Choosing moments to bound the energy of a C₁₀H₁₀ dianion with one pentagon in the Pariser–Parr–Pople model

The neutral parent is C₁₀H₁₀, with the SMILES [CH2]C(=C)C1=C([CH2])C=CC1=C. Its 10 carbons, numbered in that order, have one π orbital each, and the 10 bonds are 1–2–3, 4–5–6, 7–8–9–10, 2–4, 4–9 and 5–7. The Hamiltonian is H = −t Σ hᵢⱼ + U Σ nᵢ↑nᵢ↓ + Σ Vᵢⱼ(nᵢ − 1)(nⱼ − 1), where hᵢⱼ = Σσ (c†ᵢσ cⱼσ + h.c.) hops along a bond. Here t = 2.4 eV and U = 11.26 eV. The geometry is idealized as flat, with bonds of 1.4 Å, regular rings, radial bonds from the rings and 120° angles in the chains; 1–2–4–5 is trans. The last sum has each pair of atoms once. At r Å apart, Vᵢⱼ is Ohno's form U/√(1 + (Ur/14.4)²) rounded to 0.01 eV, which at the shortest distances gives 7.59 eV at 1.40 Å, 5.54 eV at 2.265 Å and 5.25 eV at 2.425 Å.

E₀ is the lowest energy of this finite lattice model with 12 π electrons. Which of nine families of constraints raise a lower bound on it most cheaply?

Bounds are rounded outwards (lower ones down, upper ones up), and in the table of candidates, shares between 1.5% and 2% are rounded down. Unless stated otherwise, gaps and percentages come from the printed numbers.

The Hückel levels are −5.644, −3.727, −2.993, −1.546, 0 (twice), 1.068, 3.260, 4.325 and 5.257 eV, so 12 free electrons close a shell below a gap of 1.068 eV, at a total of −27.82 eV. With the interaction, the best determinant found, with Sᶻ = 1, gives E₀ ≤ 4.180 eV, and a Lanczos vector of spin 1 over 44,100 determinants gives E₀ ≤ 3.371 eV. Their difference, 0.809 eV, serves as the correlation energy.

A ground state makes the matrix ⟨A†B⟩ positive semidefinite for A, B in any list of operators, and has ⟨A†(Σnᵢ − 12)⟩ = 0, so the least ⟨H⟩ under these conditions is a lower bound. The first list has 1, cᵢσ, nᵢ, nᵢ↑nᵢ↓, cᵢ↑cᵢ↓, the spins Sᵢ and their adjoints. Averaging over spin rotations and the symmetry (1↔3, 5↔9, 6↔10, 7↔8) leaves 183 unknown moments, and the bound is −2.480 eV. No state has the optimal moments found. They make atom 2 empty, single and double with probabilities p₀ = 0.001, p₁ = 0.999 and p₂ = 0.000, for which Cauchy–Schwarz limits √(⟨h₁₂⟩² + ⟨h₂₃⟩² + ⟨h₂₄⟩²) to √(8p₁)(√p₀ + √p₂) = 0.09, yet they have √(1.276² + 1.276² + 0.811²) = 1.98.

At atom 2 the equations of motion are
  [c₂↑, H] = −2.4c₁↑ − 2.4c₃↑ − 2.4c₄↑ + 11.26n₂↓c₂↑ + φc₂↑,
  [n₂↓c₂↑, H] = 11.26n₂↓c₂↑ + φn₂↓c₂↑ − 2.4(n₂↓c₁↑ − S⁻₂c₁↓ + c†₁↓c₂↑c₂↓) − 2.4(n₂↓c₃↑ − S⁻₂c₃↓ + c†₃↓c₂↑c₂↓) − 2.4(n₂↓c₄↑ − S⁻₂c₄↓ + c†₄↓c₂↑c₂↓),
where φ = 7.59(n₁ − 1) + 7.59(n₃ − 1) + 7.59(n₄ − 1) + 5.14(n₅ − 1) + … is the potential of the other atoms.
They suggest some of these nine candidates, each taken together with adjoints, spin-rotated images and i ↔ j:
- Hubbard operators: nᵢ↓cᵢ↑ on the 10 atoms
- spin-flip hops: c†ᵢ↑cⱼ↓ on the 10 bonds
- singlet pairs: cᵢ↑cⱼ↓ − cᵢ↓cⱼ↑ on the 10 bonds
- spin-dressed electrons: Sᶻᵢcⱼ↑ + S⁻ᵢcⱼ↓ on the 10 bonds
- charge-dressed electrons: nᵢcⱼ↑ on the 10 bonds
- assisted hops: Σσ (nᵢ,−σ − ½)c†ᵢσ cⱼσ on the 10 bonds
- distant spin dressings: Sᶻᵢcₖ↑ + S⁻ᵢcₖ↓ on the 14 pairs i, k two bonds apart
- three-site density matrices: ρ ⪰ 0 on the 14 connected triples
- stationarity conditions: ⟨[H, A†B]⟩ = 0, true of any eigenstate, for A and B of the form cᵢ↑ or nᵢ↓cᵢ↑

Each round tries every candidate left. The table gives the share of the remaining gap that it closes, and in brackets the moments that it adds. Of those that close at least 2% and a third of the round's largest share, the best per added moment is kept. A row ends when its family is kept. We stop after six rounds. Figures for sets whose bounds aren't printed use unrounded values.

candidate | round 1 | round 2 | round 3 | round 4 | round 5 | round 6
Hubbard operators | 32% (71)
spin-flip hops | 1.8% (101) | 0% (90) | 0% (90) | 0.3% (68) | <0.1% (60) | 0% (60)
singlet pairs | 8% (77) | 1% (66) | 0% (66) | 0% (58) | <0.1% (44) | 0.2% (44)
spin-dressed electrons | 0% (185) | 14% (248) | 26% (378)
charge-dressed electrons | 11% (185) | 38% (248)
assisted hops | 21% (387) | 10% (362) | 5% (334) | 7% (312) | 10% (232)
distant spin dressings | 0% (308) | 11% (386) | 15% (605) | 11% (739) | 9% (725) | 9% (725)
three-site density matrices | 39% (531) | 26% (492) | 17% (412) | 10% (326)
stationarity conditions | 0% (88) | 0% (88) | 0% (88) | 0% (88) | 0% (88) | 1% (77)

round | added | moments | largest block | seconds for the kept set | E₀ ≥ | gap/correlation energy
1 | Hubbard operators | 254 | 12 | 0.09 | −0.602 | 491%
2 | charge-dressed electrons | 502 | 23 | 0.3 | 0.907 | 305%
3 | spin-dressed electrons | 880 | 34 | 1.6 | 1.555 | 224%
4 | three-site density matrices | 1206 | 34 | 3.3 | 1.729 | 203%
5 | assisted hops | 1438 | 34 | 4.4 | 1.890 | 183%
6 | distant spin dressings | 2163 | 48 | 9.9 | 2.019 | 167%

The spin-dressed electrons work together with the Hubbard operators: they raise the bound by under 0.001 eV in round 1, but by 0.575 eV in round 2. Leaving one family out of the final set multiplies its gap by 1.36 (Hubbard operators), 1.59 (charge-dressed electrons), 1.24 (spin-dressed electrons), 1.12 (three-site density matrices), 1.11 (assisted hops) and 1.10 (distant spin dressings).

Here are some uncertified moments of the optima found, beside the symmetry-averaged trial state's. Spin correlations are left out where the energy needn't fix them yet.

moment | round 1 | round 2 | round 6 | trial state
⟨n₁⟩ | 1.391 | 1.416 | 1.453 | 1.518
⟨n₂⟩ | 0.957 | 0.949 | 0.917 | 0.928
⟨n₄⟩ | 1.132 | 1.119 | 1.170 | 0.988
⟨n₅⟩ | 1.017 | 1.014 | 1.010 | 1.054
⟨n₆⟩ | 1.329 | 1.318 | 1.315 | 1.225
⟨n₇⟩ | 1.218 | 1.218 | 1.179 | 1.246
⟨n₁↑n₁↓⟩ | 0.411 | 0.439 | 0.480 | 0.537
⟨n₂↑n₂↓⟩ | 0.222 | 0.207 | 0.189 | 0.195
⟨n₄↑n₄↓⟩ | 0.230 | 0.219 | 0.300 | 0.181
⟨n₅↑n₅↓⟩ | 0.239 | 0.232 | 0.233 | 0.254
⟨n₆↑n₆↓⟩ | 0.347 | 0.340 | 0.350 | 0.258
⟨n₇↑n₇↓⟩ | 0.295 | 0.299 | 0.296 | 0.348
⟨h₁₂⟩ | 1.252 | 1.258 | 1.229 | 1.267
⟨h₂₄⟩ | 0.843 | 0.795 | 0.801 | 0.692
⟨h₄₅⟩ | 1.010 | 0.966 | 1.017 | 0.978
⟨h₅₆⟩ | 1.268 | 1.288 | 1.232 | 1.136
⟨h₅₇⟩ | 0.967 | 0.968 | 0.930 | 1.014
⟨h₇₈⟩ | 1.318 | 1.278 | 1.371 | 1.260
⟨S₁·S₂⟩ | – | – | −0.170 | −0.175
⟨S₂·S₄⟩ | – | – | −0.080 | −0.063
⟨S₄·S₅⟩ | – | – | −0.127 | −0.125
⟨S₅·S₆⟩ | – | – | −0.180 | −0.168
⟨S₅·S₇⟩ | – | – | −0.104 | −0.120
⟨S₇·S₈⟩ | – | – | −0.235 | −0.177

With the multipliers checked in interval arithmetic, the families kept give 2.019 ≤ E₀ ≤ 3.371 eV. For the plain Hubbard model on the same graph, in units of t, here is the bracket with the first list and Hubbard operators, and the share of it that one more family closes.

model | Hubbard, U = 1t | Hubbard, U = 2t | Hubbard, U = 4t
E₀ ≤ | −8.070 | −4.914 | 0.597
E₀ ≥ | −8.261 | −5.429 | −0.482
spin-flip hops | 0% | 0% | 0%
singlet pairs | 0% | 0% | 0%
spin-dressed electrons | 57% | 54% | 54%
charge-dressed electrons | 27% | 21% | 25%
assisted hops | <0.1% | 2% | 13%
distant spin dressings | 51% | 40% | 31%
three-site density matrices | 28% | 34% | 45%
stationarity conditions | 1% | 3% | 6%